Completing the square for a Coulomb-plus-linear potential in three dimensions

(a) A particle in three dimensions has H = −∇² + V with V = r/2 + 2/r (ħ²/2m = 1). E₀ is its lowest energy with angular momentum ℓ = 3. Bound E₀ from below by factorizing H, and from above by a trial state.
(b) As in (a), with V = r/2 + 4/r.
(c) As in (a), with V = r/2 + 10/r.

Bounds are rounded outwards (lower ones down, upper ones up). Gaps, and the percentages by which bounds miss, come from the rounded numbers as printed.

(a) Writing ψ = r³Yf(r), with Y a spherical harmonic, makes f a radial function in 9 dimensions, with ∇²f = f″ + 8f′/r and weight r⁸.

For real W(r), integrating ‖f′ + Wf‖² by parts gives H = A†A + U, with A = d/dr + W and U = V + div W − W², where div W = W′ + 8W/r (it is enough to treat f that vanish near r = 0). As A†A ≥ 0, E₀ ≥ inf U, and a number lies under U if the difference can be written with no negative term.

With W = a, U = r/2 − a² + (8a + 2)/r, and inf U is largest near a = 0.923. For W = 1,
  div W = 8/r and W² = 1
  U = r/2 − 1 + 10/r
  r(U − 52/15) = r²/2 − 67r/15 + 10 = (1/2)(r − 67/15)² + 11/450 ≥ 0
so E₀ ≥ 52/15 > 3.4666.

Upper bound. The mean energy of any trial state is at least E₀. The state f = e^(−a²r²/2) has ⟨rⁿ⁺²⟩/⟨rⁿ⟩ = (n + 9)/(2a²) and ⟨r⟩ = 128/(35√π·a), and kinetic energy 9a²/2. So ⟨H⟩ = 9a²/2 + 64/(35√π·a) + 64a/(35√π), which has a minimum near a = 0.450, and a = 9/20 gives E₀ ≤ 729/800 + 256/(63√π) + 144/(175√π) < 3.6681.

So 3.4666 ≤ E₀ ≤ 3.6681, a gap of 12% of the height above the bottom of the well (1.67). Numerically (uncertified) E₀ ≈ 3.66736. On the same scale the lower bound misses it by 12%, and the upper by 0.044%. In the numerical state, ⟨A†A⟩ makes up 23% of E₀ − 52/15 and ⟨U − 52/15⟩ the other 77%.

(b) With W = a, U = r/2 − a² + (8a + 4)/r, and inf U is largest near a = 0.859. For W = 1,
  div W = 8/r and W² = 1
  U = r/2 − 1 + 12/r
  r(U − 191/49) = r²/2 − 240r/49 + 12 = (1/2)(r − 240/49)² + 12/2401 ≥ 0
so E₀ ≥ 191/49 > 3.897.

Upper bound. The state f = e^(−a²r²/2) has ⟨rⁿ⁺²⟩/⟨rⁿ⟩ = (n + 9)/(2a²) and ⟨r⟩ = 128/(35√π·a), and kinetic energy 9a²/2. So ⟨H⟩ = 9a²/2 + 64/(35√π·a) + 128a/(35√π), which has a minimum near a = 0.420, and a = 5/12 gives E₀ ≤ 25/32 + 768/(175√π) + 32/(21√π) < 4.117.

So 3.897 ≤ E₀ ≤ 4.117, a gap of 17% of the height above the bottom of the well (1.29). Numerically (uncertified) E₀ ≈ 4.1162. On the same scale the lower bound misses it by 17%, and the upper by 0.062%. In the numerical state, ⟨A†A⟩ makes up 30% of E₀ − 191/49 and ⟨U − 191/49⟩ the other 70%.

(c) With W = a, U = r/2 − a² + (8a + 10)/r, and inf U is largest near a = 0.714. For W = 2/3,
  div W = 16/(3r) and W² = 4/9
  U = r/2 − 4/9 + 46/(3r)
  r(U − 61/12) = r²/2 − 199r/36 + 46/3 = (1/2)(r − 199/36)² + 143/2592 ≥ 0
so E₀ ≥ 61/12 > 5.0833.

Upper bound. The state f = e^(−a²r²/2) has ⟨rⁿ⁺²⟩/⟨rⁿ⟩ = (n + 9)/(2a²) and ⟨r⟩ = 128/(35√π·a), and kinetic energy 9a²/2. So ⟨H⟩ = 9a²/2 + 64/(35√π·a) + 64a/(7√π), which has a minimum near a = 0.352, and a = 7/20 gives E₀ ≤ 441/800 + 256/(49√π) + 16/(5√π) < 5.3043.

A more flexible state does better. Take f = (1 + r/2)φ with φ = r^(13/2) e^(−2r), so that f′/φ = −r + 7/4 + 13/(2r). Averaging over the normalized φ², ⟨rⁿ⁺¹⟩/⟨rⁿ⟩ = (n + 22)/4, so ⟨1/r²⟩ = 4/105, ⟨1/r⟩ = 4/21, ⟨r⟩ = 11/2, ⟨r²⟩ = 253/8 and ⟨r³⟩ = 759/4. Then
  norm = ⟨r²/4 + r + 1⟩ = 253/32 + 11/2 + 1 = 461/32
  kinetic = ⟨r² − 7r/2 − 159/16 + 91/(4r) + 169/(4r²)⟩ = 253/8 − 77/4 − 159/16 + 13/3 + 169/105 = 4693/560
  potential = ⟨r³/8 + r²/2 + 3r + 10 + 10/r⟩ = 759/32 + 253/16 + 33/2 + 10 + 40/21 = 45653/672
and E₀ ≤ (4693/560 + 45653/672)/(461/32) < 5.2975.

So 5.0833 ≤ E₀ ≤ 5.2975, a gap of 26% of the height above the bottom of the well (0.821). Numerically (uncertified) E₀ ≈ 5.29330. On the same scale the lower bound misses it by 26%, and the upper bounds 5.3043 and 5.2975 by 1.3% and 0.51%. In the numerical state, ⟨A†A⟩ makes up 29% of E₀ − 61/12 and ⟨U − 61/12⟩ the other 71%.